Building Bazley's bound for ¹A₁, ³A₁ and ³B₂ in two electrons on charges 1, 1, 3/2, 1 and 1 (trigonal bipyramid, R = 2 bohr)

Two electrons move in the continuum around fixed point charges: X(1) and X(2) are the poles of a trigonal bipyramid with every edge R, and X(3), X(4) and X(5) go round its equator, where R = 2. In atomic units Ĥ = h₁ + h₂ + 1/r₁₂, with h = −∇²/2 − 1/r_X(1) − 1/r_X(2) − (3/2)/r_X(3) − 1/r_X(4) − 1/r_X(5). Energies omit the Coulomb energy among the centres, 5·1/2 + 4·(3/2)/2 + 1/3.266 ≈ 5.806. The point group is C2v, with X(1) at (0, 1.63, −0.10), X(3) at (0, 0, 1.05) and X(4) at (1.00, 0, −0.68) and the others placed by symmetry. In each of the sectors ¹A₁ (totally symmetric), ³A₁ and ³B₂ (transforming like y), the levels are E₀ ≤ E₁ ≤ …, with each multiplet counted once. Which configurations carry the lower bound on E₀?

Bounds are rounded outwards (lower ones down, upper ones up). Gaps and percentages come from the printed numbers.

The states of h below −0.7 are counted by the eigenvalues above 1 of its Birman–Schwinger kernel. Expanding that in 1425 Sturmians, with a bound on the rest, shows that eigenvalue number 30 is at most 0.969, so there are only 29: 12×a₁ + 7×b₂ + 7×b₁ + 3×a₂. Gaussian orbitals |i⟩ approximate those, and 2×b₂ + 3×a₁ + b₁ + a₂ more, marked °, allow for correlation. Bounds on their residuals prove h ≥ Σ eᵢ|i⟩⟨i| − 0.7(1 − P), where P projects on all 36. These are the main ones used below, with their radius about the centre of charge, their mean inverse distance from each kind of centre (which shows where they sit) and their e:

orbital | √⟨r²⟩ | ⟨1/r_X(1)⟩ | ⟨1/r_X(3)⟩ | ⟨1/r_X(4)⟩ | e
1a₁ | 1.28 | 0.59 | 1.17 | 0.68 | −3.341
2a₁ | 1.58 | 0.52 | 1.06 | 0.72 | −2.570
1b₂ | 1.81 | 0.81 | 0.55 | 0.53 | −2.433
1b₁ | 1.71 | 0.48 | 0.54 | 0.86 | −2.307
3a₁ | 2.1 | 0.77 | 0.51 | 0.54 | −1.893
4a₁ | 2.6 | 0.41 | 0.51 | 0.46 | −1.577
2b₂ | 2.5 | 0.46 | 0.51 | 0.42 | −1.477
5a₁ | 2.5 | 0.40 | 0.50 | 0.52 | −1.470
1a₂ | 2.5 | 0.46 | 0.42 | 0.45 | −1.439
6a₁ | 3.3 | 0.33 | 0.47 | 0.37 | −1.250
3b₂ | 3.5 | 0.39 | 0.35 | 0.34 | −1.214
9a₁ | 3.9 | 0.29 | 0.35 | 0.35 | −0.939
13a₁° | 3.2 | 0.43 | 0.67 | 0.61 | −0.509

Without repulsion a configuration has its bare energy, the sum of its e. A state with an electron outside P is only known to lie above −3.341 − 0.7 = −4.041, a ceiling on every bound from these orbitals. Bazley's projection restores part of the repulsion: by Cauchy–Schwarz, 1/r₁₂ is at least the operator that is (Q r₁₂ Q)⁻¹ on a set Q of configurations and 0 elsewhere, so that replacement lowers every level. A bound is set either by an eigenvalue of the matrix inside Q or by something left outside. Q starts from the lowest configuration. Each later step adds the lowest one outside if that holds the bound down, and otherwise the one that gains most at that step. The first few give a certificate: with their bare energies D on a diagonal and a rounded matrix M ≥ Q r₁₂ Q, completing squares in D + M⁻¹ − x leaves as many negative ones as there are eigenvalues below x. That is done with the exact M⁻¹ and shown rounded, without terms under 0.0005, and rounding M and x can leave it a little below the table's row for the same configurations. The conclusions use each table's last row, and not these short certificates.

¹A₁ has 15·16/2 (a₁⊗a₁) + 9·10/2 (b₂⊗b₂) + 8·9/2 (b₁⊗b₁) + 4·5/2 (a₂⊗a₂) = 211 configurations. From above, 128 correlated Gaussians give −5.9555, which leaves 0.7265 to recover from bare (1a₁)².

added to Q | its bare energy | bound set by | E₀ ≥ | recovered
(1a₁)² | −3.341 − 3.341 = −6.682 | Q's matrix | −6.057 | 86.0%
1a₁ 4a₁ | −3.341 − 1.577 = −4.918 | Q's matrix | −6.043 | 88.0%
(2a₁)² | −2.570 − 2.570 = −5.140 | Q's matrix | −6.032 | 89.5%
(1b₂)² | −2.433 − 2.433 = −4.866 | Q's matrix | −6.024 | 90.6%
(1b₁)² | −2.307 − 2.307 = −4.614 | Q's matrix | −6.019 | 91.3%
1a₁ 3a₁ | −3.341 − 1.893 = −5.234 | Q's matrix | −6.015 | 91.8%
1a₁ 13a₁° | −3.341 − 0.509 = −3.850 | Q's matrix | −6.013 | 92.1%
all 211 |  | Q's matrix | −5.984 | 96.1%

For the first three, with x = −6.033:

rows of M | rows of M⁻¹, to four decimals | diagonal of D + M⁻¹ − x
1.600  −0.353  −0.316 | 0.6607  0.0795  0.0920 | 0.0117
−0.353  2.626  0.265 | 0.0795  0.3954  −0.0390 | 1.5104
−0.316  0.265  2.040 | 0.0920  −0.0390  0.5095 | 1.4025

The quadratic form is about 1.510(v₂ + 0.053v₁ − 0.026v₃)² + 1.402(v₃ + 0.067v₁)² + 0.0012v₁². Outside Q nothing is below 1a₁ 2a₁ at −5.911, so E₀ ≥ −6.033, against the table's −6.032.

³A₁ has 15·14/2 (a₁⊗a₁) + 9·8/2 (b₂⊗b₂) + 8·7/2 (b₁⊗b₁) + 4·3/2 (a₂⊗a₂) = 175 configurations. From above, 128 correlated Gaussians give −5.4060, which leaves 0.5050 to recover from bare 1a₁ 2a₁.

added to Q | its bare energy | bound set by | E₀ ≥ | recovered
1a₁ 2a₁ | −3.341 − 2.570 = −5.911 | Q's matrix | −5.453 | 90.7%
2a₁ 4a₁ | −2.570 − 1.577 = −4.147 | Q's matrix | −5.443 | 92.7%
1a₁ 6a₁ | −3.341 − 1.250 = −4.591 | Q's matrix | −5.440 | 93.3%
2a₁ 13a₁° | −2.570 − 0.509 = −3.079 | Q's matrix | −5.438 | 93.7%
2a₁ 9a₁ | −2.570 − 0.939 = −3.509 | Q's matrix | −5.436 | 94.1%
1b₂ 2b₂ | −2.433 − 1.477 = −3.910 | Q's matrix | −5.434 | 94.5%
2a₁ 5a₁ | −2.570 − 1.470 = −4.040 | Q's matrix | −5.433 | 94.7%
all 175 |  | Q's matrix | −5.417 | 97.8%

For the first three, with x = −5.443:

rows of M | rows of M⁻¹, to four decimals | diagonal of D + M⁻¹ − x
2.19  −0.41  0.28 | 0.4727  0.0620  −0.0352 | 0.0047
−0.41  2.96  −0.29 | 0.0620  0.3490  0.0258 | 1.6450
0.28  −0.29  3.25 | −0.0352  0.0258  0.3130 | 1.1650

The quadratic form is about 1.645(v₂ + 0.038v₁ + 0.016v₃)² + 1.165(v₃ − 0.031v₁)² + 0.0013v₁². Outside Q nothing is below 1a₁ 3a₁ at −5.234, so E₀ ≥ −5.443, against the table's −5.440.

³B₂ has 15·9 (a₁⊗b₂) + 8·4 (b₁⊗a₂) = 167 configurations. From above, 128 correlated Gaussians give −5.2960, which leaves 0.4780 to recover from bare 1a₁ 1b₂.

added to Q | its bare energy | bound set by | E₀ ≥ | recovered
1a₁ 1b₂ | −3.341 − 2.433 = −5.774 | Q's matrix | −5.341 | 90.6%
1b₂ 3a₁ | −2.433 − 1.893 = −4.326 | Q's matrix | −5.331 | 92.7%
1a₁ 3b₂ | −3.341 − 1.214 = −4.555 | Q's matrix | −5.327 | 93.5%
1b₂ 4a₁ | −2.433 − 1.577 = −4.010 | Q's matrix | −5.324 | 94.1%
2a₁ 2b₂ | −2.570 − 1.477 = −4.047 | Q's matrix | −5.322 | 94.6%
3a₁ 3b₂ | −1.893 − 1.214 = −3.107 | Q's matrix | −5.320 | 95.0%
1b₁ 1a₂ | −2.307 − 1.439 = −3.746 | Q's matrix | −5.319 | 95.2%
all 167 |  | Q's matrix | −5.308 | 97.5%

For the first three, with x = −5.328:

rows of M | rows of M⁻¹, to four decimals | diagonal of D + M⁻¹ − x
2.31  −0.45  −0.36 | 0.4519  0.0625  0.0437 | 0.0059
−0.45  3.14  0.16 | 0.0625  0.3279  −0.0086 | 1.3299
−0.36  0.16  3.49 | 0.0437  −0.0086  0.2914 | 1.0644

The quadratic form is about 1.330(v₂ + 0.047v₁ − 0.006v₃)² + 1.064(v₃ + 0.041v₁)² + 0.0011v₁². Outside Q nothing is below 2a₁ 1b₂ at −5.003, so E₀ ≥ −5.328, against the table's −5.327.

Taking out of the full Q every configuration with an orbital of one symmetry lowers the bounds by:

orbitals | ¹A₁ | ³A₁ | ³B₂
a₁ | 0.698 (to bare (1a₁)²) | 0.494 (to bare 1a₁ 2a₁) | 0.466 (to bare 1a₁ 1b₂)
b₂ | 0.011 | 0.003 | 0.466 (to bare 1a₁ 1b₂)
b₁ | 0.009 | 0.003 | 0.003
a₂ | under 0.001 | under 0.001 | 0.003

The full bounds took 48 s. In the vector that attains each (uncertified), the slack comes from the projected repulsion and from replacing h by e. Those two parts reach from the unrounded bound up to that vector's own true energy, and so need not add up to the gap to the Gaussians' upper bound. That gap is also given relative to the ionization energy (the ion's ground energy, from a separate trial function, less this level's upper bound: −3.339 + 5.955 = 2.616 for ¹A₁, −3.339 + 5.406 = 2.067 for ³A₁, −3.339 + 5.296 = 1.957 for ³B₂).

sector | leading weights | true − projected repulsion | ⟨h₁ + h₂⟩ − bare | gap
¹A₁ | (1a₁)² 0.961, 1a₁ 2a₁ 0.015, (2a₁)² 0.0076 | 0.6774 − 0.6466 = 0.0308 | 0.0040 | 0.0285 (1.1%)
³A₁ | 1a₁ 2a₁ 0.992, 2a₁ 4a₁ 0.0023, 1a₁ 6a₁ 0.0017 | 0.4885 − 0.4808 = 0.0077 | 0.0044 | 0.0110 (0.53%)
³B₂ | 1a₁ 1b₂ 0.991, 1b₂ 3a₁ 0.0031, 1a₁ 3b₂ 0.0024 | 0.4623 − 0.4529 = 0.0094 | 0.0043 | 0.0120 (0.61%)